Metropolis dynamics of the Lifson–Roig helix–coil model

Each residue of an infinite chain is coil (c) or helical (h). A configuration's weight has a factor 2/3 for each h between two h's and 1/2 for each h that is next to a c. Each site flips at the rate min(1, new weight/old weight). Bound the generator's gap Δ in equilibrium.

All bounds are rounded outwards (lower ones down, upper ones up), and the certificate's g − Σa is rounded down. The percentage width comes from the printed bounds.

Minus the generator is H = Σhᵢ, where hᵢ flips site i (the dot), and is a projector times the sum g of its two rates:
context | c → h | h → c | g
cc·cc cc·ch cc·hc ch·cc ch·ch hc·cc hc·ch hc·hc | 1/2 | 1 | 3/2
cc·hh ch·hc hc·hh hh·cc hh·ch | 2/3 | 1 | 5/3
ch·hh hh·hc | 8/9 | 1 | 17/9
hh·hh | 1 | 27/32 | 59/32

Path coupling gives Δ ≥ κ if a one-site difference between two copies always heals faster, by κ, than it spreads. It spreads to a neighbour at the difference of that neighbour's two flip rates. The worst contexts, one for each net rate:
context | healing rate | spreading rates at offsets −2,−1,1,2 | net
cccc·hchc | 3/2 | 0, 1/6, 0, 2/9 | 10/9
chhc·chhc | 3/2 | 0, 2/9, 2/9, 0 | 19/18
ccch·chhc | 3/2 | 1/6, 0, 1/3, 0 | 1
ccch·chcc | 3/2 | 1/6, 0, 7/18, 0 | 17/18
cchc·hchc | 3/2 | 0, 7/18, 0, 2/9 | 8/9
So Δ ≥ 8/9. Taking each rate at its worst over all contexts, as Dobrushin does, leaves only 3/2 − 2/9 − 7/18 − 7/18 − 2/9 = 5/18.

On 2 free sites (in parentheses) between fixed ones, the slowest blocks of H are
cc(cc,ch,hc,hh)hc (and 3 more with this spectrum): [[6,−3,−3,0], [−6,10,0,−4], [−6,0,10,−4], [0,−6,−6,12]]/6, characteristic polynomial x(3x − 5)(3x² − 14x + 14), eigenvalues 0, (7 − √7)/3, 5/3, (7 + √7)/3
ch(cc,ch,hc,hh)hc: [[18,−9,−9,0], [−18,34,0,−16], [−18,0,34,−16], [0,−18,−18,36]]/18, characteristic polynomial x(9x − 17)(9x² − 44x + 44), eigenvalues 0, (22 − 2√22)/9, 17/9, (22 + 2√22)/9
ch(cc,ch,hc,hh)hh (and 1 more with this spectrum): [[336,−192,−144,0], [−288,544,0,−256], [−288,0,576,−288], [0,−288,−243,531]]/288, characteristic polynomial x(1728x³ − 11922x² + 25465x − 17135), eigenvalues 0, 1.45, 1.95, 3.49
hh(cc,ch,hc,hh)hh: [[128,−64,−64,0], [−96,192,0,−96], [−96,0,192,−96], [0,−81,−81,162]]/96, characteristic polynomial x(x − 2)(48x² − 241x + 253), eigenvalues 0, 1.49, 2, 3.53

On 3 free sites, the slowest blocks of H are
ch(ccc,cch,chc,chh,hcc,hch,hhc,hhh)hc: [[432,−144,−144,0,−144,0,0,0], [−288,624,0,−192,0,−144,0,0], [−288,0,672,−192,0,0,−192,0], [0,−288,−288,832,0,0,0,−256], [−288,0,0,0,624,−144,−192,0], [0,−288,0,0,−288,864,0,−288], [0,0,−288,0,−288,0,832,−256], [0,0,0,−288,0,−243,−288,819]]/288, eigenvalues 0, 1.37, (91 − √1033)/36, 1.81, 3.02, …
ch(ccc,cch,chc,chh,hcc,hch,hhc,hhh)hh (and 1 more with this spectrum): [[480,−192,−144,0,−144,0,0,0], [−288,624,0,−192,0,−144,0,0], [−288,0,736,−256,0,0,−192,0], [0,−288,−288,832,0,0,0,−256], [−288,0,0,0,672,−192,−192,0], [0,−288,0,0,−288,864,0,−288], [0,0,−288,0,−288,0,864,−288], [0,0,0,−288,0,−243,−243,774]]/288, eigenvalues 0, 1.39, 1.70, 1.88, 3.08, …

A short certificate, checked exactly, is M = 0.5{h₁,h₂} + 0.5{h₂,h₃} + {h₁,h₃} + ΣᵢΣ_P aᵢ(P) g(P) Pᵢ ≥ 0, where h = Σg(P) P, with one projector P for each context:
context | g | a₁, a₂, a₃ | g − Σa
cc·cc | 3/2 | 0.08, 0.04, 0.07 | 1.31
cc·ch | 3/2 | −0.05, 0.15, 0.09 | 1.31
cc·hc, ch·cc | 3/2 | 0.05, 0.1, 0.04 | 1.31
cc·hh, hc·hh | 5/3 | 0.2, 0.05, 0.1 | 1.31
ch·ch | 3/2 | 0.06, 0.1, 0.03 | 1.31
ch·hc | 5/3 | 0.25, −0.15, 0.25 | 1.31
ch·hh | 17/9 | 0.2, 0.05, 0.32 | 1.31
hc·cc | 3/2 | 0.1, 0.15, −0.06 | 1.31
hc·ch | 3/2 | −0.05, 0.32, −0.08 | 1.31
hc·hc | 3/2 | 0.04, 0.1, 0.05 | 1.31
hh·cc | 5/3 | 0.07, 0.07, 0.21 | 1.31
hh·ch | 5/3 | 0.1, 0.05, 0.2 | 1.31
hh·hc | 17/9 | 0.33, 0.05, 0.19 | 1.31
hh·hh | 59/32 | 0.2, 0.2, 0.13 | 1.31375
The anticommutators have total weight 1 at each distance up to 2, as in H², and farther terms commute and have products ≥ 0. So the translates of M add up to at most H² − 1.31H, and Δ ≥ 1.31.

The transfer matrix on cc, ch, hc, hh is [[6,6,0,0], [0,0,3,3], [6,6,0,0], [0,0,3,4]]/6. From x(12x³ − 20x² + 2x + 1) = 0 its top eigenvalue is 1.521, with left vector (1, 1, 0.5211, 0.5852) and right (1, 0.5211, 1, 0.5852). Unrounded, these give P(ccc) = 0.276, P(cch) = 0.144, P(chc) = 0.138, P(chh) = 0.0807, P(hcc) = 0.144, P(hch) = 0.0749, P(hhc) = 0.0807, P(hhh) = 0.0629, which add up to 1 before rounding.

Upper bounds. A test function Σₓe^(ikx)uₓ gives Δ ≤ f/S, its Dirichlet form over its variance, per site. Below, [w] is 1 where the string w occurs and 0 elsewhere. For u = [c] at k = 0, f sums probability × rate × |change|² over one direction of each move that contributes: c(h→c) 0.2185 × 1 × 1; h(h→c)c 0.08067 × 1 × 1; ch(h→c)h 0.03536 × 1 × 1; hh(h→c)hc 0.01550 × 1 × 1; hh(h→c)hh 0.01209 × 27/32 × 1. S is the Fourier sum of the covariances at all distances, and both come from unrounded values. The best few distinct bounds from each length of string, with k the best multiple of π/2 or π/3 for each u:
u | mean | covariance at distance 0, 1, … | k | S | f | Δ ≤
[c] | 0.638 | 0.231, 0.0125, 0.00666 | 0 | 0.272 | 0.360 | 1.33
[cc] | 0.419 | 0.243, 0.0998, 0.00539 | 0 | 0.461 | 0.713 | 1.55
[hh] | 0.144 | 0.123, 0.0423, 0.00696 | 0 | 0.226 | 0.406 | 1.80
[ccc] | 0.276 | 0.200, 0.105, 0.0432 | 0 | 0.504 | 0.907 | 1.80
[chc] | 0.138 | 0.119, −0.0190, 0.0108 | π | 0.178 | 0.339 | 1.91
[cccc] | 0.181 | 0.148, 0.0863, 0.0455, 0.0187 | 0 | 0.453 | 0.936 | 2.07
Optimizing u on 3, 4, 5, 7, 9 sites (4, 8, 16, 64, 256 parameters, 0.4 s) gives Δ ≤ 1.32290, 1.32278, 1.32269, 1.32269, 1.32269 at k = 0.

Lower bounds. Let εₘ be the least nonzero level of m consecutive terms with the worst fixed boundary. Terms more than 2 apart commute, so their products are ≥ 0, and ‖h‖ ≤ 17/9. Squaring the block and adding its translates, as Knabe did, then gives Δ ≥ (mεₘ − 2² × 17/9)/(m − 2). Gosset and Mozgunov's weights j(m + 1 − j) on the terms give (225/196)(ε₈ − 136/135) at m = 8. More flexibly, a semidefinite program makes Σᵢⱼhᵢhⱼ/(m − |i − j|) − γΣhᵢ/m + Y⊗1 − 1⊗Y ≥ 0 on the block, where Y acts on the excited states of m − 1 terms, within each class of strings that they connect. Over all translates Y cancels and only distant products are missing, so H² ≥ γH and Δ ≥ γ.
m | largest matrix | εₘ ≥ | that boundary | Knabe | Gosset–Mozgunov | unknowns in Y | γ | seconds
3 | 8 | 1.367 | ch…hc | none | none | 96 | 1.3197 | 0.04
4 | 16 | 1.354 | ch…hc | none | none | 448 | 1.32207 | 0.09
5 | 32 | 1.347 | ch…hc | none | none | 1920 | 1.32266 | 2
6 | 64 | 1.342 | ch…hc | 0.124 | none | – | not run | 0.02
7 | 128 | 1.338 | ch…hc | 0.362 | 0.145 | – | not run | 0.1
8 | 256 | 1.336 | ch…hc | 0.522 | 0.377 | – | not run | 0.5

What mattered at m = 5. Each version of that inequality is limited by a worst block state (uncertified), whose products at distance 0, 1, … add up to about the best γ, in units of its energy. With Y = 0 it has 15, 23, 24, 23, 15% of its energy on successive terms, whereas Y forces equal shares.
version | % of its energy in the leading contexts | products by distance | γ
Y = 0 | cc·hc: 8, ch·cc: 8, ch·hc: 8, ch·ch: 8, the rest: 68 | 1.600, −0.245, −0.094, 0.0003, 0.0001 | 1.262
no products beyond distance 2 | cc·cc: 14, cc·hc: 9, ch·cc: 9, cc·ch: 8, the rest: 60 | 1.581, −0.172, −0.088 | 1.3209
full | cc·cc: 15, cc·hc: 9, ch·cc: 9, cc·ch: 9, the rest: 58 | 1.578, −0.169, −0.087, 0.0002, 0.0001 | 1.32266

So 1.32266 ≤ Δ ≤ 1.32269, a width of 0.0023% of the upper bound.